An expectation value from energy bounds for a linear-plus-cubic potential in three dimensions

(a) A particle in three dimensions has H = −∇² + V with V = r³/4 + 9r (ħ²/2m = 1). E₀ is its lowest energy. Enclose ⟨r⟩₀, the average in the eigenstate of energy E₀.
(b) As in (a), with V = 4r³ + 9r.
(c) As in (a), with V = 9r³ + 9r.

Bounds are rounded outwards (lower ones down, upper ones up). Gaps and percentages come from the rounded numbers as printed.

(a) The ground state has no node, so work among radial states. Here ∇²ψ = ψ″ + 2ψ′/r, with weight r².

If H + λO ≥ e, then E₀ + λ⟨O⟩₀ ≥ e. With an upper bound on E₀, each sign of λ bounds ⟨O⟩₀ from one side. Here O = r. The state ψ = e^(−a²r²/2) has ⟨rⁿ⁺²⟩/⟨rⁿ⟩ = (n + 3)/(2a²) and ⟨r⟩ = 2/(√π·a), and kinetic energy 3a²/2. So ⟨H⟩ = 3a²/2 + 1/(√π·a³) + 18/(√π·a), which has a minimum near a = 1.54, and a = 3/2 gives E₀ ≤ 27/8 + 8/(27√π) + 12/√π < 10.313. That decimal is used below.

For real W(r), integrating ‖ψ′ + Wψ‖² by parts gives H = A†A + U, with A = d/dr + W and U = V + div W − W², where div W = W′ + 2W/r (it is enough to treat ψ that vanish near r = 0). As A†A ≥ 0, H ≥ inf U, and a number lies under U if the difference can be written with no negative term.

With λ = 11, V becomes r³/4 + 20r. For W = 7r/4 + 5/4,
  div W = 21/4 + 5/(2r) and W² = 49r²/16 + 35r/8 + 25/16
  U = r³/4 − 49r²/16 + 125r/8 + 59/16 + 5/(2r)
  r(U − 125/8) = r⁴/4 − 49r³/16 + 125r²/8 − 191r/16 + 5/2 = (1/4)(r² − 49r/8 + 5/2)² + (1279/256)(r − 548/1279)² + 26/1279 ≥ 0
so H + 11O ≥ 125/8 = 15.625. Hence ⟨O⟩₀ ≥ (125/8 − 10.313)/11 = 664/1375 > 0.482.

With λ = −5, V becomes r³/4 + 4r. For W = 5r/4 + 5/16,
  div W = 15/4 + 5/(8r) and W² = 25r²/16 + 25r/32 + 25/256
  U = r³/4 − 25r²/16 + 103r/32 + 935/256 + 5/(8r)
  r(U − 1555/256) = r⁴/4 − 25r³/16 + 103r²/32 − 155r/64 + 5/8 = (1/4)(r² − 25r/8 + 31/20)² + 3r²/1280 + 39/1600 ≥ 0
so H − 5O ≥ 1555/256 > 6.074. Hence ⟨O⟩₀ ≤ (1555/256 − 10.313)/(−5) < 0.848.

So 0.482 ≤ ⟨r⟩₀ ≤ 0.848, a gap of 113% of the observable's standard deviation (0.324). Numerically (uncertified) ⟨r⟩₀ ≈ 0.7320. On the same scale the lower bound misses it by 77%, and the upper by 36%.

(b) The state ψ = e^(−a²r²/2) has ⟨rⁿ⁺²⟩/⟨rⁿ⟩ = (n + 3)/(2a²) and ⟨r⟩ = 2/(√π·a), and kinetic energy 3a²/2. So ⟨H⟩ = 3a²/2 + 16/(√π·a³) + 18/(√π·a), which has a minimum near a = 1.83, and a = 11/6 gives E₀ ≤ 121/24 + 3456/(1331√π) + 108/(11√π) < 12.046. That decimal is used below.

With λ = 3, V becomes 4r³ + 12r. For W = 49r/15 + 17/60,
  div W = 49/5 + 17/(30r) and W² = 2401r²/225 + 833r/450 + 289/3600
  U = 4r³ − 2401r²/225 + 4567r/450 + 34991/3600 + 17/(30r)
  r(U − 687/50) = 4r⁴ − 2401r³/225 + 4567r²/450 − 14473r/3600 + 17/30 = (r − 2/5)²[4(r − 1681/1800)² + 35159/810000] + 7r/10000 + 29/18750 ≥ 0
so H + 3O ≥ 687/50 = 13.74. Hence ⟨O⟩₀ ≥ (687/50 − 12.046)/3 = 847/1500 > 0.564.

With λ = −3, V becomes 4r³ + 6r. For W = 23r/8 + 1/16,
  div W = 69/8 + 1/(8r) and W² = 529r²/64 + 23r/64 + 1/256
  U = 4r³ − 529r²/64 + 361r/64 + 2207/256 + 1/(8r)
  r(U − 5417/540) = 4r⁴ − 529r³/64 + 361r²/64 − 48743r/34560 + 1/8 = (r − 5/6)²[4(r − 1/5)² + r/960 + 1/50] + 43r²/2400 ≥ 0
so H − 3O ≥ 5417/540 > 10.031. Hence ⟨O⟩₀ ≤ (5417/540 − 12.046)/(−3) = 6799/10125 < 0.672.

So 0.564 ≤ ⟨r⟩₀ ≤ 0.672, a gap of 41% of the observable's standard deviation (0.263). Numerically (uncertified) ⟨r⟩₀ ≈ 0.6170. On the same scale the lower bound misses it by 20%, and the upper by 21%.

(c) The state ψ = e^(−a²r²/2) has ⟨rⁿ⁺²⟩/⟨rⁿ⟩ = (n + 3)/(2a²) and ⟨r⟩ = 2/(√π·a), and kinetic energy 3a²/2. So ⟨H⟩ = 3a²/2 + 36/(√π·a³) + 18/(√π·a), which has a minimum near a = 2.03, and a = 51/25 gives E₀ ≤ 7803/1250 + 62500/(14739√π) + 150/(17√π) < 13.613. That decimal is used below.

With λ = 4, V becomes 9r³ + 13r. For W = 21r/5 + 17/120,
  div W = 63/5 + 17/(60r) and W² = 441r²/25 + 119r/100 + 289/14400
  U = 9r³ − 441r²/25 + 1181r/100 + 181151/14400 + 17/(60r)
  r(U − 27097/1728) = 9r⁴ − 441r³/25 + 1181r²/100 − 33493r/10800 + 17/60 = (r − 3/4)²[9(r − 23/100)² + 6617/405000] + (73/1620)(r − 3/8)² ≥ 0
so H + 4O ≥ 27097/1728 > 15.681. Hence ⟨O⟩₀ ≥ (27097/1728 − 13.613)/4 > 0.517.

With λ = −9, V becomes 9r³. For W = 7r/2 − 3/8 + 1/(16r),
  div W = 21/2 − 3/(4r) + 1/(16r²) and W² = 49r²/4 − 21r/8 + 37/64 − 3/(64r) + 1/(256r²)
  U = 9r³ − 49r²/4 + 21r/8 + 635/64 − 45/(64r) + 15/(256r²)
  r²(U − 2273/288) = 9r⁵ − 49r⁴/4 + 21r³/8 + 1169r²/576 − 45r/64 + 15/256 = (r − 1/6)²[9r(r − 2/3)² + (11/4)(r − 113/132)² + 37/1056] + 17/10368 ≥ 0
so H − 9O ≥ 2273/288 > 7.892. Hence ⟨O⟩₀ ≤ (2273/288 − 13.613)/(−9) < 0.636.

So 0.517 ≤ ⟨r⟩₀ ≤ 0.636, a gap of 51% of the observable's standard deviation (0.234). Numerically (uncertified) ⟨r⟩₀ ≈ 0.5573. On the same scale the lower bound misses it by 17%, and the upper by 34%.